Ground state of a quantum graph with two independent loops and seven Dirichlet ends

The wires are AB, AC, BC, CD, DE, DF, DG, EH, FI, GJ, HJ, AO, BO, EO, FO, GO, HO, JO of length 1. On each, the Hamiltonian is −d²/dx². At an end marked O, ψ = 0. At the vertices A to J, ψ is continuous and its outgoing slopes add up to zero. Bound the lowest level λ₁.

Bounds are rounded outwards (lower ones down, upper ones up), and the tabulated energies are rounded up. Gaps come from the printed bounds.

The total length is 18, and cutting FI would isolate a part from O, so rearrangement onto an interval with one free end gives λ₁ ≥ π²/1296 ≥ 0.00761.

The torsion function w solves −w″ = 1. Its vertex values, named after the vertices, obey Σ(own − neighbour's)/ℓ = Σℓ/2, summed over a vertex's wires, of lengths ℓ:

6A − 2B − 2C = 3
−2A + 6B − 2C = 3
−2A − 2B + 6C − 2D = 3
−C + 4D − E − F − G = 2
−2D + 6E − 2H = 3
−2D + 6F − 2I = 3
−2D + 6G − 2J = 3
−2E + 6H − 2J = 3
−2F + 2I = 1
−2G − 2H + 6J = 3

So (A, B, C, D, E, F, G, H, I, J) = (195, 195, 258, 252, 180, 214, 180, 156, 258, 156)/88.

wire | ℓ | w, with x from the first end | maximum | ∫w | ∫w²
AB | 1 | 195/88 + x/2 − x²/2 | 103/44 at x = 1/2 | 2.299 | 5.288
AC | 1 | 195/88 + 107x/88 − x²/2 | 129/44 at C | 2.657 | 7.105
BC | 1 | 195/88 + 107x/88 − x²/2 | 129/44 at C | 2.657 | 7.105
CD | 1 | 129/44 + 19x/44 − x²/2 | 3.025 at x = 19/44 | 2.981 | 8.888
DE | 1 | 63/22 − 7x/22 − x²/2 | 63/22 at D | 2.538 | 6.498
DF | 1 | 63/22 + 3x/44 − x²/2 | 2.866 at x = 3/44 | 2.731 | 7.476
DG | 1 | 63/22 − 7x/22 − x²/2 | 63/22 at D | 2.538 | 6.498
EH | 1 | 45/22 + 5x/22 − x²/2 | 2.071 at x = 5/22 | 1.992 | 3.977
FI | 1 | 107/44 + x − x²/2 | 129/44 at I | 2.765 | 7.668
GJ | 1 | 45/22 + 5x/22 − x²/2 | 2.071 at x = 5/22 | 1.992 | 3.977
HJ | 1 | 39/22 + x/2 − x²/2 | 1.898 at x = 1/2 | 1.856 | 3.446
AO | 1 | 195/88 − 151x/88 − x²/2 | 2.216 at A | 1.191 | 1.830
BO | 1 | 195/88 − 151x/88 − x²/2 | 2.216 at B | 1.191 | 1.830
EO | 1 | 45/22 − 17x/11 − x²/2 | 45/22 at E | 1.106 | 1.573
FO | 1 | 107/44 − 85x/44 − x²/2 | 107/44 at F | 1.299 | 2.182
GO | 1 | 45/22 − 17x/11 − x²/2 | 45/22 at G | 1.106 | 1.573
HO | 1 | 39/22 − 14x/11 − x²/2 | 39/22 at H | 32/33 | 1.204
JO | 1 | 39/22 − 14x/11 − x²/2 | 39/22 at J | 32/33 | 1.204

For a positive function, the least value of −w″/w is a lower bound (Barta), so λ₁ ≥ 1/max w ≥ 0.3305. As a trial state, w gives λ₁ ≤ ∫w/∫w² ≈ 34.84/79.32, at most 0.4393.

A bound on λ₂ comes from the trace of the Green function. Between vertices it is the inverse R of the conductance matrix, and 176R has the lower triangle

A: 93
B: 49 93
C: 54 54 108
D: 20 20 40 80
E: 8 8 16 32 80
F: 10 10 20 40 16 108
G: 8 8 16 32 16 16 80
H: 4 4 8 16 32 8 16 80
I: 10 10 20 40 16 108 16 8 284
J: 4 4 8 16 16 8 32 32 8 80

Setting ψ = 0 at all vertices lowers no level, and reduces Σ1/λₙ by T = Σℓ(Rᵤᵤ + Rᵤᵥ + Rᵥᵥ)/3 = (235 + 255 + 255 + 228 + 192 + 228 + 192 + 192 + 500 + 192 + 192 + 93 + 93 + 80 + 108 + 80 + 80 + 80)/528 = 3275/528. It leaves the lowest levels π² and π². So 1/λ₁ ≤ T + 1/π², or λ₁ ≥ 0.1586, and 1/λ₂ ≤ T + 2/π² − 1/0.4393, or λ₂ ≥ 0.242. That fails to clear 0.4393.

Grounding one more vertex (ψ = 0 there) gives a lowest level of at most λ₂. The new torsion function peaks at 2.694 for A, 2.694 for B, 43/18 for C, 13/8 for D, 2.523 for E, 2.482 for F, 2.523 for G, 2.787 for H, 2.751 for I and 2.787 for J. With D grounded it has A = 3/2, B = 3/2, C = 3/2, E = 9/10, F = 1, G = 9/10, H = 6/5, I = 3/2, J = 6/5 and peaks on AB, on AC and on BC, so Barta gives λ₂ ≥ 0.615.

With more digits, the energy of w is 34.8409/79.3226 ≈ 0.43923, and its variance is 18/79.3226 − 0.43923² ≈ 0.033998. Temple's bound is 0.43923 − 0.033998/(0.615 − 0.43923), so λ₁ ≥ 0.2458, no better than Barta's 0.3305. Each further step solves −v″ = w and replaces w by v. The table gives its energy and variance, and Temple's bound both with λ₂ ≥ 0.615 and with λ₂ ≥ 0.782, which an exact count of levels proves.

step | upper | variance | lower, with 0.615 | with 0.782 | smaller gap/upper | time so far
1 | 0.43924 | 0.033998 | 0.2458 | 0.3400 | 23% | <1 ms
2 | 0.42964 | 0.00094 | 0.4245 | 0.4269 | 0.64% | 2 ms
3 | 0.42841 | 0.000158 | 0.42756 | 0.42796 | 0.11% | 4 ms
4 | 0.428171 | 3.16×10⁻⁵ | 0.428001 | 0.428081 | 0.021% | 6 ms